Local energies of the domain-wall-conserving Ising chain

Each site n ∈ ℤ has a spin ½, with Pauli matrices Xₙ, Yₙ, Zₙ, and

H = Σₙ [−Xₙ + ZₙXₙ₊₁Zₙ₊₂ + 0.5 ZₙZₙ₊₁ − 0.75 Zₙ].

Bound the ground-state energy per site, e, by Barta's inequality with Jastrow functions.

Bounds are rounded outwards (lower ones down, upper ones and ⟨H⟩ up), but a fraction's decimal after ≈ is rounded to the nearest. Gaps come from the printed bounds.

No off-diagonal element in the z basis is positive. The ground state is then nonnegative, so for any ψ > 0, e is an average of the local energy Hψ/ψ per site over configurations, and at least its minimum.

For ψ = 1 the local energy is −0.25 on the repeated pattern ↑, 1.25 on ↓, −0.5 on ↑↓, −1.75 on ↑↑↓, −1.375 on ↑↑↑↓ and −2 on ↑↑↓↓, and a search of all patterns finds nothing lower than −2.

For ψ = Πₙ u^((1/2) Zₙ) v^((1/2) ZₙZₙ₊₂), lowering Zₙ multiplies ψ by u⁻¹ v^(−Zₙ₋₂ − Zₙ₊₂) (with the values before the move).

pattern | local energy | at u = 6/5, v = 6/7
↑ | −0.25 | −0.2500
↓ | 1.25 | 1.2500
↑↓ | −0.5 | −0.5000
↑↑↓ | −5/12 − (4/3)u⁻¹ | −1.5278
↑↓↓ | 1/12 − (4/3)u | −1.5167
↑↑↑↓ | −0.375 − u⁻¹v⁻² | −1.5093
↑↑↓↓ | −u⁻¹v² − uv² | −1.4939

Each piece of the local energy depends on at most five consecutive spins, so a configuration is a path through overlapping words, and the lowest is a cycle. The table shows a few, including the lowest from a search of them all, the pattern ↑↑↓, so e ≥ −55/36 ≈ −1.5278.

For ψ = Πₙ u^((1/2) Zₙ) v^((1/2) ZₙZₙ₊₂) w^((1/2) ZₙZₙ₊₃), lowering Zₙ multiplies ψ by u⁻¹ v^(−Zₙ₋₂ − Zₙ₊₂) w^(−Zₙ₋₃ − Zₙ₊₃).

pattern | local energy | at u = 24/19, v = 11/13, w = 22/21
↑ | −0.25 | −0.2500
↓ | 1.25 | 1.2500
↑↓ | −0.5 | −0.5000
↑↑↓ | −5/12 − (4/3)u⁻¹w⁻² | −1.3784
↑↑↑↓ | −0.375 − u⁻¹v⁻² | −1.4807
↑↑↑↓↓ | −0.05 − 0.8(u⁻¹ + uv²w²) | −1.4774
↑↑↓↓↑↓↓ | 1/28 − (4/7)(u⁻¹v² + u + uv²w⁻²) | −1.4809
↑↑↑↓↓↑↓↓ | −0.5(u⁻¹ + u + uv²) | −1.4796

With words of seven spins, the search finds no cycle below the pattern ↑↑↓↓↑↓↓, so e ≥ −1.4809.

A matrix-product state of bond dimension 32 gives e ≤ −1.355. Each row below optimizes one factor for every product of z components of its type. The factors printed above were simplified, so a row of the same type can do better. A gap is the distance to −1.355 as a fraction of |e| ≈ 1.355.

products | factors | e ≥ | gap | some lowest patterns | ⟨H⟩ in ψ | time
one site | 1 | −2 | 48% | ↑↑↓↓ | −0.99999 | 0.01 s
pairs, distance ≤ 1 | 2 | −2 | 48% | ↑↑↓↓ | −0.99999 | 0.01 s
pairs, distance ≤ 2 | 3 | −1.524 | 12% | ↑↑↓, ↑↓↓, ↑↑↓↓ | −1.179 | 0.02 s
pairs, distance ≤ 3 | 4 | −1.4801 | 9.2% | ↑↑↑↓, ↑↑↑↓↓, ↑↑↓↓↑↓↓ | −1.194 | 0.02 s
pairs, distance ≤ 4 | 5 | −1.478 | 9.1% | ↑↑↑↓, ↑↑↓↓, ↑↑↑↓↑↑↑↓↓ | −1.189 | 0.02 s
pairs, distance ≤ 5 | 6 | −1.476 | 8.9% | ↑↑↑↓, ↑↑↑↓↓, ↑↑↑↓↓↑↓↓ | −1.190 | 0.04 s
pairs, distance ≤ 6 | 7 | −1.476 | 8.9% | ↑↑↑↓, ↑↑↑↓↓↑↑↓, ↑↑↑↓↓↑↓↓ | not computed | 0.1 s
degree ≤ 4, distance ≤ 4 | 15 | −1.420 | 4.8% | ↑↑↑↑↓↑↓, ↑↑↑↓↑↓↓, ↑↑↑↓↓↑↓ | −1.256 | 0.1 s
degree ≤ 4, distance ≤ 5 | 26 | −1.396 | 3.0% | ↑↑↑↑↓↓, ↑↑↑↑↓↑↓, ↑↑↑↓↑↑↓ | −1.030 | 0.3 s

So local energies and that state give −1.396 ≤ e ≤ −1.355. The lower bound comes from the optimized factors of the row “degree ≤ 4, distance ≤ 5”, by a separate certificate that is not printed. For comparison, locally translation-invariant density matrices on six spins give e ≥ −1.397 (0.1 s).